Raising a lower bound for paired electrons, a few operators at a time: 10 electrons in 8 orbitals of acrylamide

Acrylamide (C₃H₅NO, SMILES C=CC(N)=O, with its heavy atoms numbered from the left). It lies in the xy plane. Bond lengths in Å: C1–C2 1.32; C3–O 1.21; C2–H8 1.08. We keep 10 electrons in 8 delocalized RHF/6-31G* orbitals, named by their main parts, and freeze the other 28. Filled in the mean field: 1 = sp(O), 2 = σ(C2–H8), 3 = πz(C3–O) + πz(C1–C2), 4 = p(O), 5 = πz(C3–O) − πz(C1–C2). Empty: 6 = πz*(C1–C2) − πz*(C3–O), 7 = πz*(C1–C2) + πz*(C3–O), 8 = σ*(C2–H8).

We keep only the states in which every orbital is empty or holds a pair (seniority zero), so that each orbital is a pseudospin. Let b_p remove the pair from orbital p, and n_p = b_p†b_p. Operators on different orbitals commute, b_p b_p = 0 and b_p b_p† = 1 − n_p. Then H = Σ ε_p n_p + Σ_(p<q) [V_pq n_p n_q + K_pq (b_p†b_q + b_q†b_p)], where ε is the energy of a pair, V the repulsion of two pairs and K the exchange integral. It is defined by these rounded values, in millihartree, and any others are zero.
ε1 = −8782, ε2 = −5771, ε3 = −7597, ε4 = −8171, ε5 = −5698, ε6 = −5161, ε7 = −5444, ε8 = −3999
V12 = 665, V13 = 2028, V14 = 2572, V15 = 1039, V16 = 1079, V17 = 1286, V18 = 668, V23 = 908, V24 = 749, V25 = 1347, V26 = 1208, V27 = 1276, V28 = 2272, V34 = 2089, V35 = 1037, V36 = 1163, V37 = 1401, V38 = 915, V45 = 1107, V46 = 1163, V47 = 1398, V48 = 761, V56 = 1285, V57 = 1242, V58 = 1371, V67 = 1205, V68 = 1224, V78 = 1289
K12 = 2, K13 = 58, K14 = 99, K15 = 16, K16 = 16, K17 = 22, K18 = 1, K23 = 3, K24 = 8, K25 = 16, K26 = 10, K27 = 15, K28 = 156, K34 = 23, K35 = 88, K36 = 60, K37 = 69, K38 = 2, K45 = 6, K46 = 5, K47 = 6, K48 = 3, K56 = 84, K57 = 61, K58 = 11, K67 = 126, K68 = 7, K78 = 12

E₀ is the lowest energy of this H for 5 pairs. Leaving out states can only raise the energy, so a lower bound for this H is not one for the whole active space. ⟨H⟩ is linear in the moments, the expectation values of normal-ordered products. As H is real, we can take the state to be real, so that a product and its adjoint have the same moment. Minimizing ⟨H⟩ over all values of the moments that meet a chosen set of necessary conditions is a semidefinite program, and gives a lower bound (the moment or sum-of-squares hierarchy, or bootstrap).

The conditions that we impose are:
- Products of occupations have the moments of some probability distribution over determinants with 5 pairs. Any other moment has the box bounds ±0.5.
- The square O†O has ⟨O†O⟩ ≥ 0 for every real combination O of the operators in a chosen basis, so that their moment matrix ⟨A†B⟩ is positive semidefinite. The basis can hold products of b, b† and n on up to two orbitals. The matrix has a block for each change in the number of pairs: b (with nb), b† (with nb†), b†b (with 1, n and nn), bb and b†b†. A moment enters the program when it first appears in H or in a condition, so a larger basis can bring new unknowns. So we test a candidate on the known part of its matrix, leaving out the operators whose products with it are new moments.

This H is small enough to diagonalize, so we do that first. To make a trial state, we take the main kets of the exact lowest state, and optimize and round their amplitudes. This trial state, which we don't normalize, gives an upper bound. Its kets list the orbitals that hold a pair.
ψ = 200|1 2 3 4 5⟩ − 24|1 2 3 4 6⟩ − 17|1 3 4 5 8⟩ − 9|1 2 4 5 7⟩ − 8|1 2 4 5 6⟩ − 8|1 2 3 4 7⟩ − 2|2 3 4 5 7⟩ + 2|1 2 4 6 7⟩ + 2|1 3 4 6 8⟩ − |2 3 4 5 6⟩ − |1 3 4 5 7⟩ − |1 2 3 4 8⟩ + |1 4 5 7 8⟩
Its energy is U ≈ −22509.497, and its correlation energy, counted from its first ket, is 31. The orbitals hold 2.00, 1.99, 1.99, 2.00, 1.97, 0.03, 0.01 and 0.01 electrons. By the gap we mean U minus the lower bound, and by a gain or loss a rise or fall of the lower bound. We also use E₀ to judge our progress and decide when to stop.

We start with an empty basis. The bound is then −23463.

At each step we look for single operators or small groups that would rule out the current minimizer, and shortlist them, mainly by cheap estimates that use ψ. We try each candidate by solving again, and keep the one that raises the bound most per operator. Those that we show or work through are picked afterwards: the winner, and a sample that favours large gains and violations. Choices are made before rounding, and ties or very near ties are broken arbitrarily. Gains, losses and computed bounds follow from the rounded gaps, so a very small gain or loss shows as zero. Moments, matrix entries, weights and other diagnostics are each rounded from unrounded values, so they can disagree in the last digits, or show as zero when small. Numbers are computed in floating point unless they are called proved. Proved bounds are rounded outwards, and the windows between them come from the printed numbers, as do percentages. By the minimizer we mean the optimal moments, taken near their analytic centre if they aren't unique.

In tables, O combines the new operators, and perhaps some already in the basis, so that its square has a negative average at the minimizer.

Steps 1 and 2, showing only what we keep:
step | gap | add | O | ⟨O†O⟩ | in ψ | gain
1 | 954 | b5, b6, b7 | b6 + b7 + 0.6 b5 | −1.8 | 0.20 | 259
2 | 695 | b3 | b6 + b7 + 0.7 b3 | −0.88 | 0.40 | 130

Step 3. The gap is 565. We try 15 candidates, and show 6.
The off-diagonal moments that lower the minimizer's energy most, relative to ψ, are ⟨b2†b8⟩ = −0.5 (−0.08 in ψ; coefficient 312 in ⟨H⟩, counting every term with this moment), ⟨b1†b4⟩ = −0.5 (0.00 in ψ; coefficient 198 in ⟨H⟩) and ⟨b3†b5⟩ = −0.5 (0.01 in ψ; coefficient 176 in ⟨H⟩).
add | O | ⟨O†O⟩ | in ψ | gain
n2, b2†b8 | b2†b8 + 0.4 n2 | −0.24 | 0.10 | 143
b1, b2, b8 | b7 + b8 + 0.6 b1 + 0.6 b2 | −3.0 | 0.61 | 252
b8 | b7 + b8 | −1.0 | 0.01 | 32
n3b5 | b5 − 0.9 n3b5 + 0.4 b3 | −0.23 | 0.18 | 64
n5b3 | b3 − 0.9 n5b3 + 0.5 b5 | −0.23 | 0.28 | 48
n1b4†, n4b1† | n1b4† + n4b1† | −1.0 | <0.01 | 99
We keep b1, b2 and b8.

The dual solution is a certificate: it writes ⟨H⟩ as the bound plus nonnegative terms, such as weighted squares. A term's slack is its value in ψ, so the slacks add up to the gap and show where the bound, or ψ, falls short. In a tight certificate, an operator's square can therefore have a large weight only if the operator nearly annihilates ψ. A certificate's split into squares isn't unique, so squares that we quote in different places can come from different splits.

Step 4. The gap is 313. We try 30 candidates, and show 8.
Terms with most slack, taking at most one from each block: 198(0.5 + ⟨b1†b4⟩) has 99; 130(0.5 + ⟨b3†b5⟩) has 66; 87(0.5 + ⟨b1†b3⟩) has 43.
Off the diagonal, the energy is lowered most by ⟨b1†b4⟩ = −0.5 (0.00 in ψ; coefficient 198 in ⟨H⟩), ⟨b3†b5⟩ = −0.5 (0.01 in ψ; coefficient 176 in ⟨H⟩), ⟨b1†b3⟩ = −0.5 (0.00 in ψ; coefficient 116 in ⟨H⟩) and ⟨b3†b4⟩ = −0.5 (0.00 in ψ; coefficient 46 in ⟨H⟩).
The minimizer has ⟨b3†b5⟩ = −0.5 (0.01 in ψ; coefficient 176 in ⟨H⟩), ⟨n3⟩ = 1, ⟨n5⟩ = 0.98 and ⟨n3n5⟩ = 0.98. For O = b3 − 0.9 n5b3 + 0.5 b5,
⟨O†O⟩ = ⟨n3⟩ + 0.81⟨n3n5⟩ + 0.25⟨n5⟩ − 1.8⟨n3n5⟩ + ⟨b3†b5⟩ = 1.00 + 0.79 + 0.25 − 1.76 − 0.50 = −0.22, against 0.28 in ψ.
Adding n5b3 would bring in 5 new moments. It gains 53.
Other candidates:
add | O | ⟨O†O⟩ | in ψ | gain
1, b1†b4, b3†b1 | b1†b4 + b3†b1 + 0.7 | −0.91 | 0.49 | 145
1, b4†b1 | b4†b1 + 0.4 | −0.24 | 0.16 | 83
b4 | b7 + b8 + 0.7 b4 | −0.90 | 0.50 | 35
n3b5 | b5 − 0.9 n3b5 + 0.4 b3 | −0.23 | 0.18 | 64
b1†, b3†, b4† | b1† + b3† + b4† | −3.0 | 0.01 | 175
b4†, n4b1† | b4† + n4b1† | −1.0 | <0.01 | 99
n1b4†, n4b1† | n1b4† + n4b1† | −1.0 | <0.01 | 99
We keep n3b5. To see why n3b5 and b5 go together, note that n3b5|1 2 3 4 5⟩ = b5|1 2 3 4 5⟩. So this ket of ψ is annihilated by n3b5 − b5. Its square averages to 0.004 in ψ, against 1.0 for n3b5 alone. The new certificate has n3b5 in the square of b5 − 0.99 n3b5 + 0.15 b3 + …, with weight 513.

Step 5. The gap is 248.8. We try 31 candidates, and show 9.
The minimizer has ⟨b1†b3⟩ = −0.5 (0.00 in ψ; coefficient 116 in ⟨H⟩), ⟨n1⟩ = 1, ⟨n3⟩ = 0.98 and ⟨n1n3⟩ = 0.98. For O = b1 − 0.9 n3b1 + 0.5 b3,
⟨O†O⟩ = ⟨n1⟩ + 0.81⟨n1n3⟩ + 0.25⟨n3⟩ − 1.8⟨n1n3⟩ + ⟨b1†b3⟩ = 1.00 + 0.79 + 0.25 − 1.76 − 0.50 = −0.22, against 0.26 in ψ.
Adding n3b1 would bring in 4 new moments, and constrain ⟨n3b1†b5⟩, whose box-bound term has slack 11. It gains 36.3.
Other candidates:
add | O | ⟨O†O⟩ | in ψ | gain
1, b1†b3, b5†b3 | b1†b3 + 0.9 b5†b3 + 0.4 | −1.2 | 0.18 | 64.1
1, b4†b1 | b4†b1 + 0.4 | −0.24 | 0.16 | 84.7
b4 | b4 + b6 + b7 + b8 | −2.0 | 1.0 | 29.0
n1b3 | b3 − 0.9 n1b3 + 0.4 b1 | −0.23 | 0.17 | 51.6
b1†, n1b4† | b1† + n1b4† | −1.0 | <0.01 | 99.0
b2†, b4†, b5† | b2† + b4† + b5† | −3.0 | 0.02 | 26.0
b4†, n4b1† | b4† + n4b1† | −1.0 | <0.01 | 99.0
n1b4†, n4b1† | n1b4† + n4b1† | −1.0 | <0.01 | 99.0
We keep n1b3. Note that n1b3|1 2 3 4 5⟩ = b3|1 2 3 4 5⟩. So this ket of ψ is annihilated by n1b3 − b3. Its square averages to less than 0.001 in ψ, against 1.0 for n1b3 alone. The new certificate has n1b3 in the square of b3 − n1b3 + 0.03 b1 + …, with weight 1533.

Step 6. The gap is 197.2. We try 31 candidates, and show 8.
Terms with most slack: 198(0.5 + ⟨b1†b4⟩) has 99; 46(0.5 + ⟨b3†b4⟩) has 23.
(a) The minimizer has ⟨b1†b4⟩ = −0.5 (0.00 in ψ; coefficient 198 in ⟨H⟩), ⟨n1⟩ = 1.00 and ⟨n4⟩ = 1. For O = b1† + b4†,
⟨O†O⟩ = [1 − ⟨n1⟩] + [1 − ⟨n4⟩] + 2⟨b1†b4⟩ = 0.00 + 0.00 − 1.00 = −1.00, against less than 0.01 in ψ.
Adding b1† and b4† would constrain ⟨b1†b4⟩, whose box-bound term has slack 99. They gain 99.0.
(b) The minimizer has ⟨n1n4⟩ = 1.00. For O = n1b4† + n4b1†,
⟨O†O⟩ = [⟨n1⟩ − ⟨n1n4⟩] + [⟨n4⟩ − ⟨n1n4⟩] + 2⟨b1†b4⟩ = 0.00 + 0.00 − 1.00 = −1.00, against less than 0.01 in ψ.
Adding n1b4† and n4b1† would constrain ⟨b1†b4⟩, whose box-bound term has slack 99. They gain 99.0.
(c) The minimizer has ⟨b2†b4⟩ = −0.5 (0.00 in ψ; coefficient 16 in ⟨H⟩) and ⟨n2n4⟩ = 1. For O = b2†b4 + b4†b1 + 0.7,
⟨O†O⟩ = [⟨n4⟩ − ⟨n2n4⟩] + [⟨n1⟩ − ⟨n1n4⟩] + 0.49 + 1.4⟨b2†b4⟩ + 1.4⟨b1†b4⟩ = 0.00 + 0.00 + 0.49 − 0.70 − 0.70 = −0.91, against 0.50 in ψ.
Adding the constant, b2†b4 and b4†b1 would constrain ⟨b1†b4⟩ and ⟨b2†b4⟩, whose box-bound terms have slack 99 + 8 = 107. They gain 92.7.
Gains from other candidates: the constant and b4†b1 → 84.7; b4 → 23.4; n1b5 → 12.0; b2†, b4† and b5† → 25.9; b4† and n4b1† → 99.0.
We keep b1† and b4†.

Step 7. The gap is 98.2. We try 31 candidates, and show 9.
Off the diagonal, the energy is lowered most by ⟨b3†b5⟩ = −0.14 (0.01 in ψ; coefficient 176 in ⟨H⟩), ⟨b3†b4⟩ = −0.5 (0.00 in ψ; coefficient 46 in ⟨H⟩), ⟨b1†b5⟩ = −0.5 (0.00 in ψ; coefficient 32 in ⟨H⟩) and ⟨b2†b5⟩ = −0.5 (0.00 in ψ; coefficient 32 in ⟨H⟩).
The minimizer has ⟨b1†b5⟩ = −0.5 (0.00 in ψ; coefficient 32 in ⟨H⟩), ⟨n1⟩ = 1.00 and ⟨n1n5⟩ = 0.99. For O = b1† + n1b5†,
⟨O†O⟩ = [1 − ⟨n1⟩] + [⟨n1⟩ − ⟨n1n5⟩] + 2⟨b1†b5⟩ = 0.00 + 0.01 − 1.00 = −0.99, against 0.02 in ψ.
Adding n1b5† would bring in the new moment ⟨n1b4†b5⟩, and constrain ⟨b1†b5⟩, whose box-bound term has slack 3. It gains 11.9.
Other candidates:
add | O | ⟨O†O⟩ | in ψ | gain
b1†b3, b5†b3 | b1†b3 + b5†b3 | −1.0 | 0.02 | 11.9
b4 | b7 + b8 + 0.7 b4 | −0.90 | 0.50 | 20.0
n2b5, n3b2, n5b2 | b5 + n3b2 − 0.8 n2b5 − 0.8 n5b2 | −0.90 | 0.10 | 13.2
b3† | b3† + b4† | −1.0 | <0.01 | 24.3
b5† | b4† + b5† | −1.0 | 0.02 | 17.9
n4b3† | b4† + n4b3† | −1.0 | <0.01 | 22.9
n4b5† | b4† + n4b5† | −1.0 | 0.02 | 6.0
n4b8† | b4† + 0.4 n4b8† | −0.24 | 0.16 | 2.9
We keep b3†.

Step 8. The gap is 73.9. We try 30 candidates, and show 7.
Terms with most slack: the square of b5 − 0.91 n3b5 + 0.36 b6 + 0.35 b7 + … with weight 494 has 17; 16(0.5 + ⟨b2†b4⟩) has 8.
The minimizer has ⟨b4†b7⟩ = −0.5 (0.00 in ψ; coefficient 12 in ⟨H⟩), ⟨n4⟩ = 1.00 and ⟨n4n7⟩ = 0.01. For O = b4† + 0.4 n4b7†,
⟨O†O⟩ = [1 − ⟨n4⟩] + 0.16[⟨n4⟩ − ⟨n4n7⟩] + 0.8⟨b4†b7⟩ = 0.00 + 0.16 − 0.40 = −0.24, against 0.16 in ψ.
Adding n4b7† would bring in the new moments ⟨n4b1†b7⟩ and ⟨n4b3†b7⟩, and constrain ⟨b4†b7⟩, whose box-bound term has slack 6. It gains 5.9.
Other candidates:
add | O | ⟨O†O⟩ | in ψ | gain
b1†b3, b5†b3 | b1†b3 + b5†b3 | −1.0 | 0.02 | 12.5
b4 | b7 + b8 + 0.7 b4 | −0.90 | 0.50 | 17.9
b2† | b2† + b4† | −1.0 | 0.01 | 9.4
b2†, b5† | b2† + b4† + b5† | −3.0 | 0.02 | 53.2
b5† | b1† + b5† | −1.0 | 0.02 | 29.6
n1b5† | b1† + n1b5† | −1.0 | 0.02 | 23.6
We keep b5†.

Step 9. The gap is 44.3. We try 31 candidates, and show 7.
Terms with most slack: 23(0.5 + ⟨b2†b5⟩) has 11; 16(0.5 + ⟨b2†b4⟩) has 8.
Off the diagonal, the energy is lowered most by ⟨b2†b5⟩ = −0.5 (0.00 in ψ; coefficient 32 in ⟨H⟩), ⟨b2†b4⟩ = −0.5 (0.00 in ψ; coefficient 16 in ⟨H⟩), ⟨b4†b7⟩ = −0.5 (0.00 in ψ; coefficient 12 in ⟨H⟩) and ⟨b4†b6⟩ = −0.5 (0.00 in ψ; coefficient 10 in ⟨H⟩).
The minimizer has ⟨b4†b6⟩ = −0.5 (0.00 in ψ; coefficient 10 in ⟨H⟩), ⟨n4⟩ = 1 and ⟨n6⟩ = 0.02. For O = b4† + 0.4 b6†,
⟨O†O⟩ = [1 − ⟨n4⟩] + 0.16[1 − ⟨n6⟩] + 0.8⟨b4†b6⟩ = 0.00 + 0.16 − 0.40 = −0.24, against 0.16 in ψ.
Adding b6† would constrain ⟨b4†b6⟩, whose box-bound term has slack 5.0. It gains 7.4.
Other candidates:
add | O | ⟨O†O⟩ | in ψ | gain
n2, b2†b5, n2n5 | b2†b5 + 0.7 n2 − 0.5 n2n5 | −0.65 | 0.055 | 13.1
b4 | b7 + b8 + 0.7 b4 | −0.91 | 0.50 | 14.3
n2b3 | b3 − 0.9 n2b3 + 0.4 b2 | −0.23 | 0.18 | 1.1
b2† | b1† + b2† | −1.0 | 0.01 | 23.6
n1b2† | b1† + n1b2† | −1.0 | 0.01 | 2.6
n4b6† | b4† + 0.4 n4b6† | −0.24 | 0.16 | 4.9
We keep b2†.

Step 10. The gap is 20.66. We try 31 candidates, and show 9.
Slack in each block or other part of the certificate, leaving out any that rounds to zero: box bounds 14.0, determinants 0.5, b 3.3, b† 2.9.
Terms with most slack: 12(0.5 + ⟨b4†b7⟩) has 6; 10(0.5 + ⟨b4†b6⟩) has 5.
Off the diagonal, the energy is lowered most by ⟨b4†b7⟩ = −0.5 (0.00 in ψ; coefficient 12 in ⟨H⟩), ⟨b3†b6⟩ = −0.09 (−0.04 in ψ; coefficient 120 in ⟨H⟩) and ⟨b4†b6⟩ = −0.5 (0.00 in ψ; coefficient 10 in ⟨H⟩).
The minimizer has ⟨b4†b6⟩ = −0.5 (0.00 in ψ; coefficient 10 in ⟨H⟩), ⟨n4⟩ = 1, ⟨n6⟩ = 0.02 and ⟨n4n6⟩ = 0.02. For O = n6b4† + 0.4 n4b6†,
⟨O†O⟩ = [⟨n6⟩ − ⟨n4n6⟩] + 0.16[⟨n4⟩ − ⟨n4n6⟩] + 0.8⟨b4†b6⟩ = 0.00 + 0.16 − 0.40 = −0.24, against 0.16 in ψ.
Adding n4b6† and n6b4† would bring in 8 new moments, and constrain ⟨b4†b6⟩, whose box-bound term has slack 5.0. They gain 4.91, and separately they gain 4.91 and 0.00.
Other candidates:
add | O | ⟨O†O⟩ | in ψ | gain
1, b4†b7 | b4†b7 + 0.4 | −0.24 | 0.16 | 5.87
b4 | b7 + b8 + 0.7 b4 | −0.89 | 0.50 | 13.93
b6† | b4† + 0.4 b6† | −0.24 | 0.16 | 8.01
b6†, b7† | b4† + 0.4 b6† + 0.4 b7† | −0.48 | 0.32 | 15.60
b6†, b7†, b8† | b4† + 0.3 b6† + 0.3 b7† + 0.3 b8† | −0.63 | 0.27 | 19.10
b7† | b4† + 0.4 b7† | −0.24 | 0.16 | 7.31
b7†, n7b4† | n7b4† + 0.4 b7† | −0.24 | 0.16 | 7.31
n4b7† | b4† + 0.4 n4b7† | −0.24 | 0.16 | 5.87
We keep b4.

If a square averages to −v at the minimizer, forcing it up to zero should raise the bound by about kv²/2, where k is its stiffness. A new operator often gains more than that, since it allows other squares too. One extra solve gives the stiffness of every square: 1/k = gᵀ(∇²Φ)⁻¹g, where g is the gradient of that average with respect to the independent moments, and Φ = −μ Σ log det is the interior-point solver's barrier, summed over the blocks and scalar inequalities, at the central path's point with μ = gap/200. These estimates can be a poor guide, so we leave them out at steps where box bounds account for much of the gap, and out of a step's table, or its set of worked examples, if that has an estimate far above the gap.

Step 11. The gap is 6.73. We try 31 candidates, and show 9.
Slack by part: determinants 0.5, b 3.3, b† 2.9.
Terms with most slack: the square of b6 + 0.73 b7 + 0.29 b5 + 0.13 b3 + … with weight 486 has 2.6; the square of b3† + 0.9 b1† + 0.46 b5† + 0.15 b4† + … with weight 157 has 2.4.
Off the diagonal, the energy is lowered most by ⟨b3†b6⟩ = −0.09 (−0.04 in ψ; coefficient 120 in ⟨H⟩), ⟨b3†b5⟩ = −0.014 (0.006 in ψ; coefficient 176 in ⟨H⟩), ⟨b3†b7⟩ = −0.059 (−0.045 in ψ; coefficient 138 in ⟨H⟩) and ⟨b2†b8⟩ = −0.088 (−0.084 in ψ; coefficient 312 in ⟨H⟩).
The minimizer has ⟨n1b3†b5⟩ = −0.014 (0.006 in ψ; coefficient 0 in ⟨H⟩), ⟨n5⟩ = 0.9689 (0.984 in ψ), ⟨n1n3⟩ = 0.994, ⟨n3n5⟩ = 0.9688 and ⟨n1n3n5⟩ = 0.969. For O = b5 − n3b5 + 0.4 n1b3 − 0.4 n5b3,
⟨O†O⟩ = ⟨n5⟩ + 1.16⟨n3n5⟩ + 0.16⟨n1n3⟩ − 2⟨n3n5⟩ + 0.8⟨n1b3†b5⟩ − 0.32⟨n1n3n5⟩ = 0.9689 + 1.1238 + 0.1590 − 1.9376 − 0.0112 − 0.3101 = −0.0072, against 0.011 in ψ.
Adding n5b3 would bring in 6 new moments, and give the enlarged matrix the lowest eigenvalue −0.0031, whose eigenvector's square has stiffness 190000, which suggests a gain of 0.91. It gains 0.81.
Other candidates:
add | lowest eigenvector of the enlarged matrix | eigenvalue −v | eigenvector's square in ψ | k | kv²/2 | gain
n6, b6†b7 | 0.9 b6†b7 − 0.4 n6 | −0.0044 | 0.00088 | 100000 | 1.0 | 0.69
n2b8 | 0.8 b8 − 0.5 n2b8 + 0.07 b2 | −0.0039 | 0.00003 | 53000 | 0.40 | 0.19
n6b7 | 0.8 b7 − 0.5 n6b7 − 0.3 b6 | −0.0028 | 0.00063 | 240000 | 0.94 | 0.69
b6† | 0.8 b3† + 0.6 b5† + 0.2 b1† + 0.1 b6† + … | −0.020 | 0.0057 | 18000 | 3.6 | 3.06
b6†, n1b3†, n3b5† | 0.5 b3† + 0.5 n1b3† + 0.5 n3b5† + 0.4 b5† + … | −0.041 | 0.010 | 2000 | 1.7 | 3.34
n1b3†, n3b7† | 0.6 b3† + 0.6 n1b3† + 0.5 b5† + 0.09 n3b7† | −0.0088 | 0.012 | 33000 | 1.3 | 0.99
n1b7† | 0.9 b1† + 0.3 b3† + 0.04 n1b7† | −0.00086 | 0.00053 | 97000 | 0.04 | 0.24
n3b6† | 0.8 b3† + 0.6 b5† + 0.1 n3b6† | −0.019 | 0.0052 | 19000 | 3.4 | 2.66
We keep b6†. Note that b5†|1 2 3 4 6⟩ = b6†|1 2 3 4 5⟩. These kets have amplitudes −24 and 200 in ψ, so they cancel in b5† + 0.12 b6†. Its square averages to 0.0016 in ψ, against 0.016 for b5† alone. The new certificate has b6† in the square of b3† + 0.59 b1† + 0.56 b5† + 0.13 b6† + …, with weight 143, and its cross terms with b6† supply 36 of the coefficient 120 of ⟨b3†b6⟩ in ⟨H⟩.

Step 12. The gap is 3.67. We try 28 candidates, and show 7.
Off the diagonal, the energy is lowered most by ⟨b3†b7⟩ = −0.062 (−0.045 in ψ; coefficient 138 in ⟨H⟩), ⟨b3†b6⟩ = −0.058 (−0.039 in ψ; coefficient 120 in ⟨H⟩), ⟨b2†b8⟩ = −0.089 (−0.084 in ψ; coefficient 312 in ⟨H⟩) and ⟨b3†b5⟩ = 0.001 (0.006 in ψ; coefficient 176 in ⟨H⟩).
add | eigenvector | −v | in ψ | k | kv²/2 | gain
1, b2†b8 | b2†b8 + 0.09 | −0.0074 | 0.00009 | 38000 | 1.0 | 0.46
n2, b2†b8 | b2†b8 + 0.09 n2 | −0.0074 | 0.00004 | 38000 | 1.0 | 0.46
n6b7 | 0.8 b7 − 0.5 n6b7 − 0.4 b6 | −0.0025 | 0.00063 | 250000 | 0.78 | 0.54
n7b6 | 0.7 b7 − 0.5 b6 + 0.5 n7b6 | −0.00073 | 0.0017 | 210000 | 0.06 | 0.06
b7† | 0.8 b3† + 0.5 b5† + 0.3 b1† + 0.08 b7† + … | −0.0063 | 0.00090 | 97000 | 1.9 | 1.63
b8† | b2† + 0.1 b5† + 0.09 b8† − 0.03 b3† + … | −0.0079 | 0.00017 | 50000 | 1.6 | 0.63
n2b8† | b2† + 0.09 n2b8† | −0.0075 | 0.00007 | 37000 | 1.0 | 0.46
We keep b7†. Note that b3†|1 2 4 5 7⟩ = b7†|1 2 3 4 5⟩. These kets have amplitudes −9 and 200 in ψ, so they cancel in b3† + 0.045 b7†. Its square averages to 0.0016 in ψ, against 0.0037 for b3† alone. The new certificate has b7† in the square of b3† + 0.71 b1† + 0.27 b5† + 0.07 b7† + …, with weight 298, and its cross terms with b7† supply 43 of the coefficient 138 of ⟨b3†b7⟩ in ⟨H⟩.

Step 13. The gap is 2.041. We try 24 candidates, and show 7.
Slack by part: determinants 0.53, b 1.06, b† 0.45.
Off the diagonal, the energy is lowered most by ⟨b5†b7⟩ = −0.050 (−0.039 in ψ; coefficient 122 in ⟨H⟩), ⟨b2†b8⟩ = −0.088 (−0.084 in ψ; coefficient 312 in ⟨H⟩), ⟨b3†b6⟩ = −0.047 (−0.039 in ψ; coefficient 120 in ⟨H⟩) and ⟨b3†b7⟩ = −0.052 (−0.045 in ψ; coefficient 138 in ⟨H⟩).
add | eigenvector | −v | in ψ | k | kv²/2 | gain
n6, b6†b7, n4n7 | 0.9 b6†b7 − 0.4 n6 + 0.2 n4n7 | −0.0041 | 0.0011 | 150000 | 1.3 | 0.627
n3b7 | 0.9 n3b7 + 0.5 b7 + 0.03 b5 + 0.03 n3b5 + … | −0.0038 | 0.00047 | 94000 | 0.68 | 0.744
n6b7 | 0.8 b7 − 0.5 n6b7 − 0.4 b6 | −0.0023 | 0.00063 | 460000 | 1.2 | 0.616
b8† | b2† + 0.1 b5† + 0.09 b8† + … | −0.0076 | 0.00021 | 49000 | 1.4 | 0.485
n2b8† | b2† + 0.09 n2b8† | −0.0070 | 0.00006 | 33000 | 0.81 | 0.339
n3b5† | 0.6 b2† + 0.6 n3b5† + 0.5 b3† + 0.1 b5† + … | −0.0013 | 0.0031 | 160 | <0.001 | 0.100
b3b5, b3b7 | b3b7 + 0.05 b3b5 | −0.0024 | 0.00024 | 250000 | 0.72 | 0.744
We keep n3b7. Note that n3b7|1 2 3 4 7⟩ = n3b5|1 2 3 4 5⟩. These kets have amplitudes −8 and 200 in ψ, so they cancel in n3b7 + 0.04 n3b5. Its square averages to 0.00013 in ψ, against 0.0017 for n3b7 alone. The new certificate has n3b7 in the square of n3b7 + 0.07 n3b5 − 0.05 b7 − 0.04 b5 + …, with weight 486.

Step 14. The gap is 1.297. We try 30 candidates, and show 6.
Slack by part: determinants 0.42, b 0.50, b† 0.38.
Terms with most slack: the square of b2† + 0.37 b5† + 0.34 b3† + 0.26 b4† + … with weight 42 has 0.33; 153⟨n1n2n4n5n7⟩ has 0.30; the square of b7 + 0.7 b6 + 0.65 b8 − 0.19 n3b7 + … with weight 440 has 0.29.
Off the diagonal, the energy is lowered most by ⟨b3†b7⟩ = −0.053 (−0.045 in ψ; coefficient 138 in ⟨H⟩), ⟨b2†b8⟩ = −0.0875 (−0.0841 in ψ; coefficient 312 in ⟨H⟩), ⟨b2†b7⟩ = −0.019 (−0.005 in ψ; coefficient 30 in ⟨H⟩) and ⟨b3†b5⟩ = 0.0055 (0.0064 in ψ; coefficient 176 in ⟨H⟩).
add | eigenvector | −v | in ψ | k | kv²/2 | gain
n6, b6†b7 | 0.9 b6†b7 − 0.4 n6 | −0.0015 | 0.00089 | 590000 | 0.66 | 0.239
n3b6 | 0.8 n3b6 + 0.5 b6 + 0.09 b5 + 0.07 n3b5 + … | −0.0045 | 0.00009 | 56000 | 0.57 | 0.357
b8† | b2† + 0.2 b5† + 0.09 b8† + 0.03 b6† + … | −0.0074 | 0.00026 | 49000 | 1.3 | 0.466
n3b2† | 0.8 n3b2† + 0.6 b5† − 0.1 b3† + … | −0.022 | 0.0091 | 58 | 0.014 | 0.060
n2b8† | b2† + 0.09 n2b8† | −0.0066 | 0.00006 | 27000 | 0.59 | 0.267
b3†b6†, b3†b7† | 0.8 b3†b6† − 0.6 b3†b7† | −0.0019 | 0.00013 | 500000 | 0.90 | 0.470
We keep b8†.

Step 15. The gap is 0.831. We try 29 candidates, and show 7.
Terms with most slack: 155⟨n1n2n4n5n7⟩ has 0.31; the square of b2† + 0.95 b3† + 0.38 b4† + 0.13 b1† + … with weight 495 has 0.15; the square of n3b7 − 0.19 b7 − 0.17 b6 − 0.14 b8 + … with weight 441 has 0.07.
add | eigenvector | −v | in ψ | k | kv²/2 | gain
n5b4 | 0.6 n3b5 − 0.6 b5 + 0.3 b4 − 0.3 n5b4 | −0.0014 | 0.0029 | 130 | <0.001 | 0.000
n6b7 | 0.7 b7 − 0.5 n6b7 − 0.4 b6 + 0.3 n3b7 | −0.00094 | 0.00041 | 1600000 | 0.71 | 0.344
n3b1† | 0.8 n3b1† + 0.6 b5† − 0.2 b3† − 0.03 b1† + … | −0.016 | 0.0045 | 30 | 0.004 | 0.034
n3b5† | 0.7 n3b5† + 0.5 b2† + 0.5 b1† + 0.2 b4† + … | −0.035 | 0.0001 | 62 | 0.038 | 0.451
n3b7† | 0.5 b2† + 0.5 b7† − 0.5 n3b7† + 0.5 b1† + … | −0.011 | 0.0004 | 3700 | 0.22 | 0.103
b3b5, b3b6 | b3b6 + 0.1 b3b5 | −0.0027 | 0.00003 | 180000 | 0.66 | 0.356
b3†b6†, b3†b7† | 0.8 b3†b6† − 0.6 b3†b7† | −0.0017 | 0.00014 | 740000 | 1.1 | 0.480
We keep n3b5†. The new certificate has n3b5† in the square of b3† − 0.45 n3b5† − 0.08 b5† + 0.03 b7† + …, with weight 588.

Step 16. The gap is 0.380. We try 27 candidates, and show 10.
Terms with most slack: the square of b2† + 0.3 b4† + 0.17 b1† + 0.14 b5† + … with weight 929 has 0.09; 8.0⟨n1n3n4n5n8⟩ has 0.06; the square of n3b7 − 0.65 b7 − 0.65 b8 − 0.43 b6 + … with weight 163 has 0.040.
(a) The minimizer has ⟨n3b1†b7⟩ = 0.000 (−0.010 in ψ; coefficient 0 in ⟨H⟩). For A = b3†b7, B = b3†b1 and C = n1,
⟨A†A⟩ = ⟨n7⟩ − ⟨n3n7⟩ = 0.002
⟨A†B⟩ = ⟨b1†b7⟩ − ⟨n3b1†b7⟩ = −0.0088, ⟨B†B⟩ = ⟨n1⟩ − ⟨n1n3⟩ = 0.004
⟨A†C⟩ = ⟨n1b3†b7⟩ = −0.05, ⟨B†C⟩ = 0, ⟨C†C⟩ = ⟨n1⟩ = 1.00
So O = A + 0.8B + 0.05C has ⟨O†O⟩ = −0.012, against 0.0024 in ψ.
Adding n1, b3†b1 and b3†b7 would give eigenvalue −0.0070 and stiffness 840, so we expect 0.021. They gain 0.016.
(b) The minimizer has ⟨n3b1†b7⟩ = 0.0000 (−0.010 in ψ; coefficient 0 in ⟨H⟩), ⟨n1⟩ = 1.000, ⟨n3⟩ = 0.9963, ⟨n7⟩ = 0.004, ⟨n3n7⟩ = 0.0015 and ⟨b1†b7⟩ = −0.0089. For O = b1† + 0.7 b7† − 0.7 n3b7†,
⟨O†O⟩ = [1 − ⟨n1⟩] + 0.49[1 − ⟨n7⟩] + 0.49[⟨n3⟩ − ⟨n3n7⟩] + 1.4⟨b1†b7⟩ − 1.4⟨n3b1†b7⟩ − 0.98[⟨n3⟩ − ⟨n3n7⟩] = 0.0000 + 0.4880 + 0.4875 − 0.0125 + 0.0000 − 0.9749 = −0.0119, against 0.0009 in ψ.
Adding n3b7† would give eigenvalue −0.0088 and stiffness 3900, so we expect 0.15. It gains 0.041.
Gains from other candidates: b3†b1, b3†b7 and n1n3 → 0.016; b3†b2 and b3†b7 → 0.009; n3b1 → 0.016; n3b2 → 0.016; n3b4 → 0.001; b1†b3† and b3†b7† → 0.019; b2†b3† and b3†b7† → 0.018; b3†b6† and b3†b7† → 0.068.
We keep n3b7†. The new certificate has n3b7† in the square of b3† − 0.28 n3b5† + 0.14 b5† + 0.03 n3b7† + …, with weight 930, and its cross terms with n3b7† supply 61 of the coefficient 138 of ⟨b3†b7⟩ in ⟨H⟩.

With 21 operators added, the bound is −22509.836 and the gap is 0.339. We stop here to keep the program small.

Gains from completing one block: b†b → 0.186; b → 0.186; b† → 0.186; bb → 0.008; b†b† → 0.045.
Putting every allowed operator into the basis would leave a gap of 0.153.

A cheaper search takes the candidate with the highest score per operator at each step, without trying the others. Let −v be the lowest eigenvalue that the candidate's block would have at the minimizer, and s the average in ψ of that eigenvector's square. From the same start, each score picks up to 13 operators, and stops sooner if it finds no candidate that fits. These are its picks, and the gap after each:
By the violation v: b6, b7 and b8 → 809; b1 → 770; b2 and b5 → 454; b3 → 313; b4 → 277.6; b1†, b3† and b4† → 119.3; b5† → 30.0; b2† → 6.76.
By the relative violation v/(v + s): b1† and b4† → 855; b3† → 774; b2† → 761; b5† → 635; b6† → 473; b7† → 298.4; n7b3† → 298.4; n7b1† → 298.4; b8† → 136.1; n8b2† → 134.4; n7b8† → 125.6; n7b5† → 125.5.
By their product v²/(v + s): b2†, b4† and b5† → 924; b1† → 807; b3† → 635; b6† → 473; b7† → 298.4; b8† → 136.1; b6, b7 and b8 → 10.81; b5 → 6.75; n8b2† → 3.22.
The search above left 44.3 after 13 operators.

For a proof in whole numbers, we take the conditions that we chose, and leave out operators or split blocks wherever that loses little. We then search for whole numbers near their sum-of-squares certificate for 40⟨H⟩, by lattice reduction and simulated annealing, having found nothing good enough for 20⟨H⟩. Each Gram matrix Z below is given by its lower triangle. It is positive semidefinite, since in Gaussian elimination every pivot is positive, and so Σ Z_AB ⟨A†B⟩ ≥ 0.

b8: 29180
n3b7: 14 27094
b7: 429 −8020 12569
b6: 235 −44 4888 5451
b5: 284 −242 1361 1201 292
b2: 2504 160 94 88 40 217
n3b5: −34 982 −595 −360 −103 −2 75
b3: 32 −377 775 437 109 8 −41 53
b1: 0 151 61 56 13 2 2 5 2
b4: 69 41 63 54 13 7 −2 5 1 1
Pivots: 29180, 27094, 10189, 3120, 16, 0.008, 0.02, 0.007, 0.03, 0.02

b1†: 64973
b2†: 78 43762
b3†: 2315 112 39186
b4†: 3959 313 915 17298
b5†: 627 600 11079 227 13113
n3b5†: −2 2 −7668 2 1233 4310
b6†: 584 312 1963 146 2159 360 384
b8†: 40 3736 48 51 156 34 45 320
b7†: 819 506 758 177 1079 −130 152 51 165
n3b7†: −151 −160 1227 −41 0 −15 44 −14 −82 136
Pivots: 64973, 43762, 39103, 17039, 9973, 1645, 0.11, 0.04, 13, 0.005

Subtract the averages of all these from 40⟨H⟩. For example, these coefficients of 40⟨H⟩ split as follows:
⟨b2†b8⟩: 12480 = 5008 (b) + 7472 (b†)
⟨b3†b5⟩: 7040 = 218 (b) + 6822 (b†)
⟨b3†b6⟩: 4800 = 874 (b) + 3926 (b†)
⟨b3†b7⟩: 5520 = 1550 (b) + 3970 (b†)
⟨b5†b6⟩: 6720 = 2402 (b) + 4318 (b†)
⟨b5†b7⟩: 4880 = 2722 (b) + 2158 (b†)
⟨b6†b7⟩: 10080 = 9776 (b) + 304 (b†)
The part of the remainder that has only occupations is −179201 − 286309⟨n1⟩ − 187295⟨n2⟩ − 271495⟨n3⟩ − 309543⟨n4⟩ − 215099⟨n5⟩ − 211507⟨n6⟩ − 230164⟨n7⟩ − 188820⟨n8⟩ + 26600⟨n1n2⟩ + 81120⟨n1n3⟩ + 102880⟨n1n4⟩ + 41560⟨n1n5⟩ + 43160⟨n1n6⟩ + 51440⟨n1n7⟩ + 26720⟨n1n8⟩ + 36320⟨n2n3⟩ + 29960⟨n2n4⟩ + 53880⟨n2n5⟩ + 48320⟨n2n6⟩ + 51040⟨n2n7⟩ + 90880⟨n2n8⟩ + 83560⟨n3n4⟩ + 48387⟨n3n5⟩ + 46520⟨n3n6⟩ + 44958⟨n3n7⟩ + 36600⟨n3n8⟩ + 44280⟨n4n5⟩ + 46520⟨n4n6⟩ + 55920⟨n4n7⟩ + 30440⟨n4n8⟩ + 51400⟨n5n6⟩ + 49680⟨n5n7⟩ + 54840⟨n5n8⟩ + 48200⟨n6n7⟩ + 48960⟨n6n8⟩ + 51560⟨n7n8⟩.
Its lowest values on determinants are −900395 on n1n2n3n4n5, −900395 on n1n3n4n6n8, −900394 on n1n2n4n5n6, −900390 on n1n2n3n4n6, −900371 on n1n2n4n5n7 and −900334 on n1n3n4n7n8.
Every other moment cancels.
So E₀ ≥ −900395/40. The computed bound was −22509.836, so this shorter proof gives up 0.039.

With the trial state, we have proved −22509.875 ≤ E₀ ≤ −22509.496, a window of 0.379, or 1.2% of ψ's correlation energy. Our earlier diagonalization gave E₀ ≈ −22509.649, so the lower bound is off by 0.226 and the upper by 0.153.